Electron capture from Li²⁺ (n = 2) into S¹⁵⁺ (n = 8)

An electron in ℝ³ has H = −½Δ − 16/r_A − 3/r_B in atomic units, with A and B fixed R apart. In ξ = (r_A+r_B)/R and η = (r_B−r_A)/R, the level 8kπ of SLi¹⁸⁺ has axial angular momentum m = 1, no node in ξ and 6 nodes in η, and 9lπ has one more in η (the names are those of the united atom). How close do their energies E come for 10 ≤ R ≤ 16?

Bounds are rounded outwards (lower ones down, upper ones up). Percentages and the tables' bounds on the gap come from the printed numbers.

A's n = 8 parabolic state with n₁ = 0, n₂ = 6 has E ≈ −2 − 3/R − 27/(2R²) − 459/(8R³), and B's n = 2 state with n₂ = 0 has E ≈ −9/8 − 16/R + 32/(3R³). To order 1/R these uncertified curves meet at 13/(7/8) = 14.9, and with all their terms at 13.2. Their combinations have 6 + 0 = 6 or 7 nodes in η.

With E = −2p²/R², 2r_Ar_B(H−E) is the sum of X = −∂(ξ²−1)∂ + 1/(ξ²−1) + p²(ξ²−1) − 19Rξ on ξ > 1 and Y = −∂(1−η²)∂ + 1/(1−η²) + p²(1−η²) − 13Rη on |η| < 1. Both levels use X's lowest eigenvalue α, with Y's seventh or eighth β. Those never coincide, so 8kπ and 9lπ can't cross. As α + β grows with p and vanishes at a level, the level is above a trial energy exactly when α + β > 0 there. On Laguerre and Legendre series, X and Y are diagonal plus a sum of squares. Dropping the squares beyond a cut gives exact floors under α and β, and zeroing the coefficients beyond it gives ceilings.
At R = 13.15 and p = 14.24, 8kπ has α ≤ −210.76 and β ≤ 210.55, so α + β ≤ −0.21, and 9lπ has α ≥ −210.77 and β ≥ 210.85, so α + β ≥ 0.08. In Y, 202.8(1−η²) − 171.0η crests at η = −0.42 with the value 238.8, 28.3 above 8kπ's β ≈ 210.5, so the electron has to tunnel from B to A.

At 13.15, cuts at N Laguerre and L Legendre terms give:
N | L | 8kπ | 9lπ | apart by at least | time
2 | 17 | [−3.06, −2.34] | [−2.61, −2.23] | overlap | 10 ms
2 | 19 | [−2.50, −2.34] | [−2.47, −2.31] | overlap | 10 ms
3 | 21 | [−2.367, −2.347] | [−2.347, −2.340] | overlap | 10 ms
3 | 24 | [−2.3500, −2.3488] | [−2.3446, −2.3433] | 0.0042 | 10 ms
4 | 24 | [−2.34910, −2.34893] | [−2.34354, −2.34340] | 0.00539 | 10 ms
4 | 27 | [−2.34897, −2.34895] | [−2.34344, −2.34342] | 0.00551 | 10 ms

From 10 to 16 the two trade places. The last column has each one's probability (uncertified) of being on B's side of the crest in Y's potential.
R | 8kπ | 9lπ | gap ≤ | on B
10 | [−2.75, −2.74] | [−2.54, −2.53] | 0.22 | 0.94, 0.11
12.9 | [−2.371, −2.370] | [−2.357, −2.356] | 0.015 | 0.93, 0.07
13.07 | [−2.3552, −2.3551] | [−2.3482, −2.3481] | 0.0071 | 0.75, 0.25
13.15 | [−2.348960, −2.348959] | [−2.343428, −2.343427] | 0.00554 | 0.43, 0.57
13.2 | [−2.3460, −2.3459] | [−2.3398, −2.3397] | 0.0063 | 0.23, 0.77
13.4 | [−2.337, −2.336] | [−2.323, −2.322] | 0.015 | 0.02, 0.98
16 | [−2.27, −2.26] | [−2.13, −2.12] | 0.15 | <0.01, >0.99

A table says nothing between its rows, but the product RE falls as R grows, by the virial theorem. So on a stretch [x, y] the gap is at least (y × 9lπ's floor at y − x × 8kπ's ceiling at x)/y. For instance,
on [15.12, 16], (15.12×2.28 − 16×2.13)/16 ≥ 0.0246;
on [14.52, 15.12], (14.52×2.298 − 15.12×2.185)/15.12 ≥ 0.0218;
on [14.11, 14.52], (14.11×2.311 − 14.52×2.23)/14.52 ≥ 0.0157;
on [13.157, 13.175], (13.157×2.3484 − 13.175×2.3417)/13.175 ≥ 0.00349;
on [13.139, 13.157], (13.139×2.3497 − 13.157×2.343)/13.157 ≥ 0.00348;
on [13.121, 13.139], (13.121×2.351 − 13.139×2.3442)/13.139 ≥ 0.00357;
on [10.48, 11.35], (10.48×2.66 − 11.35×2.44)/11.35 ≥ 0.0161;
on [10, 10.48], (10×2.74 − 10.48×2.5)/10.48 ≥ 0.114.
29 stretches prove a gap of at least 0.00300, 52 stretches (0.9 s) prove 0.00500, and 112 stretches (2.2 s) prove 0.00545. So the least gap is in [0.00545, 0.00554], which fixes it to 1.7%; its top end is 0.49% of Li²⁺'s n = 2 binding energy.

The slopes of the two series differ by 13/R² − 27/R³ − 204/R⁴ = 0.0562 at R = 13.2. With that, Landau–Zener theory (no bound) gives even odds of capture in one passage at the radial speed π(0.00554)²/(2 ln 2 × 0.0562) = 0.0012.